The four lowest ²D levels of Ar¹⁵⁺, by Lehmann's method

Ar¹⁵⁺ has three electrons around a clamped point nucleus of charge Z = 18. In the continuum, H = Σᵢ(pᵢ²/2 − 18/rᵢ) + Σᵢ<ⱼ 1/rᵢⱼ hartree. The sector ²D has spin 1/2, L = 2 and even parity, with multiplets at E₁ ≤ E₂ ≤ …. Enclose E₁, E₂, E₃ and E₄.

Bounds and ranges are rounded outwards (lower ends down, upper ends up), with c and η rounded up. Gaps and the last table's ranges come from the printed numbers.

For a large nuclear charge Z, first-order perturbation theory gives:
order as Z → ∞ | configuration | energy | at Z = 18
1 | 1s²3d | −(19/18)Z² + 0.8468Z | −326.76
2 | 1s²4d | −(33/32)Z² + 0.7498Z | −320.63
3 | 1s²5d | −(51/50)Z² + 0.7049Z | −317.79
4 | 1s²6d | −(73/72)Z² + 0.6805Z | −316.25
5 | 1s²7d | −(99/98)Z² + 0.6658Z | −315.32

Lehmann's method needs a proved count of the ²D levels below some ρ. Bazley's inequality 1/r₁₂ ≥ P(P r₁₂ P)⁻¹P gives solvable Hamiltonians below H, where P projects on pairs from a set of hydrogenic and compact Slater-type orbitals. All omitted orbitals of each l are lowered to the first of them (marked ≥) and feel no repulsion, so the lowest state that uses one is infinitely degenerate, and caps every bound.
orbitals | states | cap (core + omitted orbitals) | E₁ ≥ | E₂ ≥ | E₃ ≥ | E₄ ≥ | E₅ ≥
no repulsion | – | – | −342 | −334.125 | −330.48 | −328.5 | −327.307
1s, 3d–7d | 240 | ¹S + ≥8d at −318.304 | −330.189 | −323.922 | −321.008 | −319.423 | −318.469
1s, 3d–7d + 2 compact | 297 | ¹S + ≥8d at −316.256 | −328.143 | −321.874 | −318.960 | −317.375 | −316.421
1s, 3d–8d + 5 compact | 880 | ¹S + ≥9d at −315.297 | −327.696 | −321.432 | −318.520 | −316.934 | −315.977
1s, 3d–8d + 25 compact | 11356 | ¹S + ≥9d at −315.052 | −327.333 | −321.108 | −318.229 | −316.664 | −315.720
1s, 3d–11d + 25 compact | 16454 | ¹S + ≥12d at −314.177 | −327.332 | −321.103 | −318.220 | −316.652 | −315.704

From above, 600 Gaussians exp(−Σ aᵢⱼ rᵢ·rⱼ) times (uₓ + iu_y)(vₓ + iv_y), with u and v linear in the rᵢ, projected on ²D, give E₁ ≤ −327.13520, E₂ ≤ −320.91023, E₃ ≤ −318.0288 and E₄ ≤ −316.4637. E₁ and E₂ are at least 6.0 apart; E₂ and E₃ are at least 2.6 apart; E₃ and E₄ are at least 1.3 apart; E₄ and E₅ are at least 0.75 apart. So exactly four levels lie below ρ = −315.704.

If (H − x)(H − ρ)/(H + c) is negative on a j-dimensional trial space, with H + c > 0, at least j levels lie between x and ρ. For normalized Ritz vectors ψᵢ with values Uᵢ, the inverse is needed only on Rᵢ = (H − Uᵢ)ψᵢ, and only from above (Goerisch). Split H into kinetic and potential energy, T + V. In this sector H ≥ −327.332, so a dilation gives 0.84T + V ≥ −327.332/0.84. Hence H + c ≥ 0.16(T + 40) for c = 396.1 ≥ 0.16 × 40 + 327.332/0.84. Heat kernels then give a matrix η ≥ ⟨Rᵢ,(T + 40)⁻¹Rⱼ⟩. As (ρ + c)/0.16 ≤ 503, level i loses about 503ηᵢᵢ/(ρ − Uᵢ) while that is well below the spacings. Otherwise a higher vector's loss can drag down the levels beneath it. The proved bounds solve the whole 4×4 problem, in ball arithmetic.
25 Gaussians (1.9 s):
  U₁ = −326.700, ‖R₁‖² = 16400, η₁₁ = 0.419, proved E₁ ≥ −391.4
  U₂ = −320.490, ‖R₂‖² = 17100, η₂₂ = 0.458, proved E₂ ≥ −364.8
  U₃ = −317.613, ‖R₃‖² = 17400, η₃₃ = 0.466, proved E₃ ≥ −349.9
  U₄ = −315.942, ‖R₄‖² = 25800, η₄₄ = 0.596, proved E₄ ≥ −341.5
80 Gaussians (6.6 s):
  U₁ = −327.124, ‖R₁‖² = 4820, η₁₁ = 0.0121, proved E₁ ≥ −327.708
  U₂ = −320.899, ‖R₂‖² = 4580, η₂₂ = 0.0111, proved E₂ ≥ −323.40
  U₃ = −318.016, ‖R₃‖² = 4490, η₃₃ = 0.0107, proved E₃ ≥ −321.81
  U₄ = −316.450, ‖R₄‖² = 4440, η₄₄ = 0.0108, proved E₄ ≥ −320.01
250 Gaussians (40 s):
  U₁ = −327.13509, ‖R₁‖² = 747, loss ≈ 503 × 1.78×10⁻⁴/11.4 = 0.0079, proved E₁ ≥ −327.14288
  U₂ = −320.9101, ‖R₂‖² = 715, loss ≈ 503 × 2.30×10⁻⁴/5.21 = 0.022, proved E₂ ≥ −320.9324
  U₃ = −318.0287, ‖R₃‖² = 858, loss ≈ 503 × 2.39×10⁻⁴/2.32 = 0.052, proved E₃ ≥ −318.0808
  U₄ = −316.463, ‖R₄‖² = 1300, loss ≈ 503 × 2.93×10⁻⁴/0.759 = 0.19, proved E₄ ≥ −316.657
600 Gaussians (200 s):
  U₁ = −327.13520, ‖R₁‖² = 228, loss ≈ 503 × 5.03×10⁻⁵/11.4 = 0.0022, proved E₁ ≥ −327.13742
  U₂ = −320.91023, ‖R₂‖² = 203, loss ≈ 503 × 5.83×10⁻⁵/5.21 = 0.0056, proved E₂ ≥ −320.91586
  U₃ = −318.0288, ‖R₃‖² = 181, loss ≈ 503 × 5.76×10⁻⁵/2.32 = 0.012, proved E₃ ≥ −318.0414
  U₄ = −316.4637, ‖R₄‖² = 227, loss ≈ 503 × 7.01×10⁻⁵/0.760 = 0.046, proved E₄ ≥ −316.5100

Lower bounds with 600 Gaussians, and gaps relative to binding energies of about 14.2, 8.00, 5.12 and 3.56:
method | E₁ | E₂ | E₃ | E₄
comparison Hamiltonian | −327.332 (1.4%) | −321.103 (2.4%) | −318.220 (3.7%) | −316.652 (5.3%)
Lehmann without the weight 1/(H + c) | −622 (2100%) | −395.7 (935%) | −355.0 (722%) | −346.0 (830%)
one vector, ρ = the next comparison level | −327.13907 (0.027%) | −320.9208 (0.13%) | −318.0497 (0.41%) | −316.5101 (1.3%)
one vector, ρ = the bound just proved for the level above | −327.13897 (0.027%) | −320.92016 (0.12%) | −318.0478 (0.37%) | −316.5101 (1.3%)
all four vectors together | −327.13742 (0.016%) | −320.91586 (0.070%) | −318.0414 (0.25%) | −316.5100 (1.3%)
For E₁, moving ρ from −321.103 to −315.704 by including the higher vectors narrows the gap by a factor of 1.7.

The ²D continuum starts at the lowest ¹S level of Ar¹⁶⁺, which a separate calculation puts in [−312.9073, −312.9071]. The best enclosures follow, with each binding energy also written as 128/ν². The last two columns are the trial states', and uncertified.
i | Eᵢ | Eᵢ − E₁ | binding | ν | ⟨Σrᵢ⟩ | repulsion
1 | [−327.13742, −327.13520] | 0 | [14.2279, 14.2304] | [2.99913, 2.99941] | 0.826 | 14.49
2 | [−320.91586, −320.91023] | [6.2193, 6.2272] | [8.0029, 8.0088] | [3.9978, 3.9993] | 1.48 | 12.93
3 | [−318.0414, −318.0288] | [9.093, 9.109] | [5.121, 5.135] | [4.9926, 4.9996] | 2.33 | 12.21
4 | [−316.5100, −316.4637] | [10.625, 10.674] | [3.556, 3.603] | [5.960, 6.000] | 3.36 | 11.82